Exactly solvable pieces for the spin-1/2 Heisenberg model on a modulated face-centred cubic lattice, J = (1, 1/2)

Spins 1/2 sit on an infinite face-centred cubic lattice with a periodic pattern of couplings. Its 3D cell has four sites (A1 to A3, B), and A2(1,0,0) is A2 shifted by (1,0,0) cells. Each cell's 24 bonds form two symmetry classes:
class 1, J₁ = 1: A1–A2, A1–A2(1,0,0), A1–A2(0,−1,0), A1–A2(1,−1,0), A1–A3, A1–A3(1,0,0), A1–A3(0,0,−1), A1–A3(1,0,−1), A2–A3, A2–A3(0,1,0), A2–A3(0,0,−1), A2–A3(0,1,−1) (making a connected net)
class 2, J₂ = 1/2: A1–B, A1–B(0,−1,0), A1–B(0,0,−1), A1–B(0,−1,−1), A2–B, A2–B(−1,0,0), A2–B(0,0,−1), A2–B(−1,0,−1), A3–B, A3–B(−1,0,0), A3–B(0,−1,0), A3–B(−1,−1,0) (making a connected net)
H = Σ J Sᵢ·Sⱼ counts each bond once, with ħ = 1. Bound the ground-state energy per site, e.

Decimal bounds are rounded outwards (lower ones down, upper ones up). Gaps and percentages come from the printed numbers.

Let cₖ be the mean of ⟨S·S⟩ over class k. The classes have 3 and 3 bonds per site, so e = 3c₁ + (3/2)c₂. An operator inequality on a small piece, averaged over its symmetry copies, constrains c₁ and c₂ in any state. Minimizing e under such constraints gives a lower bound. A piece's sites are numbered as listed, and a sum of spins shares its letter with its quantum number.

Single bonds allow −3/4 ≤ c₁, c₂ ≤ 1/4, so e ≥ −27/8, with the optimum c = (−3/4, −3/4).

Stars.
(a) On the twelve-arm star {A1, A2, A3, B, A2(1,0,0), A2(0,−1,0), A3(1,0,0), A3(0,0,−1), B(0,−1,0), B(0,0,−1), A2(1,−1,0), A3(1,0,−1), B(0,−1,−1)}, K = S₂+…+S₁₃ and T = S₁+K give S₁·K = (1/2)T(T+1) − (1/2)K(K+1) − 3/8, with minimum −7/2 at (K, T) = (6, 11/2) (next −3 at (5, 9/2), then −5/2 at (4, 7/2)). Its eight class-1 and four class-2 bonds give 8c₁ + 4c₂ ≥ −7/2, which the last optimum's −9 violates.
By (a), e = (3/8)(8c₁ + 4c₂) ≥ −21/16, now at c = (−7/24, −7/24).

Simplices.
(b) On the triangle {A1, A2, A3}, T = S₁+S₂+S₃ gives S₁·S₂ + S₁·S₃ + S₂·S₃ = (1/2)T(T+1) − 9/8, with minimum −3/4 at T = 1/2 (next 3/4 at 3/2). Its three bonds of class 1 give 3c₁ ≥ −3/4, which the last optimum's −7/8 violates.
(c) The triangle {A1, A3, B} has the levels of (b). Its bonds 1–2 (class 1) and 1–3, 2–3 (class 2) give c₁ + 2c₂ ≥ −3/4, which the last optimum's −7/8 violates.
By (b) and (c), e = (3/4)(3c₁) + (3/4)(c₁ + 2c₂) ≥ −9/16 − 9/16 = −9/8, now at c = (−1/4, −1/4).

Complete multipartite pieces gain nothing, as c = (−1/4, −1/4) still satisfies all 6 inequalities kept for these pieces, which aren't listed here.

Pieces with weighted inner bonds.
(d) On the 6-site piece {A1, B, A2, A3, A2(1,0,0), A3(1,0,0)}, K = S₁+S₂, L = S₃+S₄+S₅+S₆ and T = K+L give K·L + 3S₁·S₂ = (1/2)T(T+1) − (1/2)L(L+1) + K(K+1) − 9/4, with minimum −9/4 at (K, L, T) = (0, 0, 0), (0, 1, 1), (0, 2, 2) and (1, 2, 1) (next −5/4 at (1, 1, 0)). Its bonds 1–3, 1–4, 1–5, 1–6 (class 1) and 1–2, 2–3, 2–4, 2–5, 2–6 (class 2), counted with their weights, give 4c₁ + 7c₂ ≥ −9/4, which the last optimum's −11/4 violates.
(e) On the four-triangle windmill {A1, A2, A3(0,0,−1), A3, A2(0,−1,0), A2(1,0,0), A3(1,0,−1), A3(1,0,0), A2(1,−1,0)}, K = S₂+S₃, L = S₄+S₅, M = S₆+S₇, N = S₈+S₉, P = K+L+M+N and T = S₁+P give 2S₁·P + S₈·S₉ + S₆·S₇ + S₄·S₅ + S₂·S₃ = T(T+1) − P(P+1) + (1/2)N(N+1) + (1/2)M(M+1) + (1/2)L(L+1) + (1/2)K(K+1) − 15/4, with minimum −4 at (K, L, M, N, P, T) = (0, 0, 0, 1, 1, 1/2), (0, 0, 1, 1, 2, 3/2), (0, 1, 1, 1, 3, 5/2) and (1, 1, 1, 1, 4, 7/2) (next −3), up to swapping like groups of sites. Its twelve bonds of class 1, counted with their weights, give 20c₁ ≥ −4, which the last optimum's −5 violates.
By (d) and (e), e = (3/14)(4c₁ + 7c₂) + (3/28)(20c₁) ≥ −27/56 − 3/7 = −51/56, now at c = (−1/5, −29/140).

Trial states give upper bounds.
Point the spins in a plane, with A1 at 0°, A2 at 90°, A3 at 210°, B at 255° in every cell. Then c₁ = (1/12)cos 90° + (1/12)cos 120° + (1/12)cos 150° and c₂ = (1/12)cos 45° + (1/12)cos 105° + (1/12)cos 165°, so e ≤ −0.4062.
Put A3 and B down and A1 and A2 up in every cell. Then 8 of 12 and 8 of 12 bonds are antiparallel, so c = (−1/12, −1/12) and e ≤ −3/8 = −0.375.
On each antiparallel bond, with i up and j down, now apply exp(−2iθ SˣᵢSʸⱼ), and write s = sin θ, u = cos θ. These gates commute, and a partner of spin S shortens a site's mean spin by u^(2S). Summing 2S over a site's partners gives m = 8. With g = uᵐ⁻¹, a gated bond's ⟨S·S⟩ is multiplied by gᵢgⱼ + s(gᵢ + gⱼ), and any other's by u^(2S) for each partner that its ends don't share:
  c₁ = (1/12)u⁸ − (1/6)u¹⁴ − (1/3)su⁷
  c₂ = (1/12)u⁸ − (1/6)u¹⁴ − (1/3)su⁷
At s = 0.18, c ≈ (−0.11277, −0.11277) and e ≤ −0.5074.
Or isolate the octahedron {A1, A1(1,0,0), A2(1,0,0), A2(1,−1,0), A3(1,0,0), A3(1,0,−1)}, repeated by (1,1,0), (1,0,1) and (0,1,1), and leave the other two spins unpolarized. Rotation-averaged ground states make all other bonds vanish. On {A1, A1(1,0,0), A2(1,0,0), A2(1,−1,0), A3(1,0,0), A3(1,0,−1)}, K = S₁+S₂, L = S₃+S₄, M = S₅+S₆ and T = K+L+M give K·L + K·M + L·M = (1/2)T(T+1) − (1/2)M(M+1) − (1/2)L(L+1) − (1/2)K(K+1), with minimum −3 at (K, L, M, T) = (1, 1, 1, 0). So e ≤ (−3)/8 = −3/8 = −0.375.

Each row keeps the pieces above it, except in the last column. Gaps run from the exact fractions above to the −0.5074 of the gated state, relative to its magnitude.
pieces added | inequalities kept for these pieces (the strongest for each left side) | e ≥ | gap | e ≥ from these and single bonds
single bonds | 4 | −3.3750 | 565% | −3.3750
stars | 7 | −1.3125 | 159% | −1.3125
simplices | 3 | −1.1250 | 122% | −1.1250
complete multipartite pieces | 6 | −1.1250 | 122% | −1.1250
pieces with weighted inner bonds | 72 | −0.9108 | 79% | −0.9108
The last column also rests on:
  8c₁ ≥ −2, from equal weights on the square pyramid {A1, A2, A2(0,−1,0), A3, A3(0,0,−1)}
  4c₁ + 4c₂ ≥ −2, from equal weights on the square pyramid {B, A1, A1(0,1,0), A2, A2(1,0,0)}
  for complete multipartite pieces, e = (3/16)(8c₁) + (3/8)(4c₁ + 4c₂) ≥ −3/8 − 3/4 = −9/8
Of the inequalities kept in all rows together, 81 aren't printed above, as no bound in the table needs them.

So −0.9108 ≤ e ≤ −0.5074. The gated state leaves slack 1.0095 in (d) and 1.7446 in (e). Multiplied by 3/14 and 3/28, that is 54% and 46% of the gap of 0.4034. With e ≤ −0.5074, single bonds and the lettered inequalities force −0.200 ≤ c₁ ≤ −0.011; −0.315 ≤ c₂ ≤ 0.062.

Varying J₂ alone also uses:
  12c₂ ≥ −7/2, from equal weights on the twelve-arm star {B, A1, A2, A3, A1(0,1,0), A1(0,0,1), A2(1,0,0), A2(0,0,1), A3(1,0,0), A3(0,1,0), A1(0,1,1), A2(1,0,1), A3(1,1,0)}
The bound is then a broken line:
J₂ | optimal c | e ≥
0 to 7/4 | (−1/5, −29/140) | −3/5 − (87/140)J₂
7/4 to 2 | (−5/96, −7/24) | −5/32 − (7/8)J₂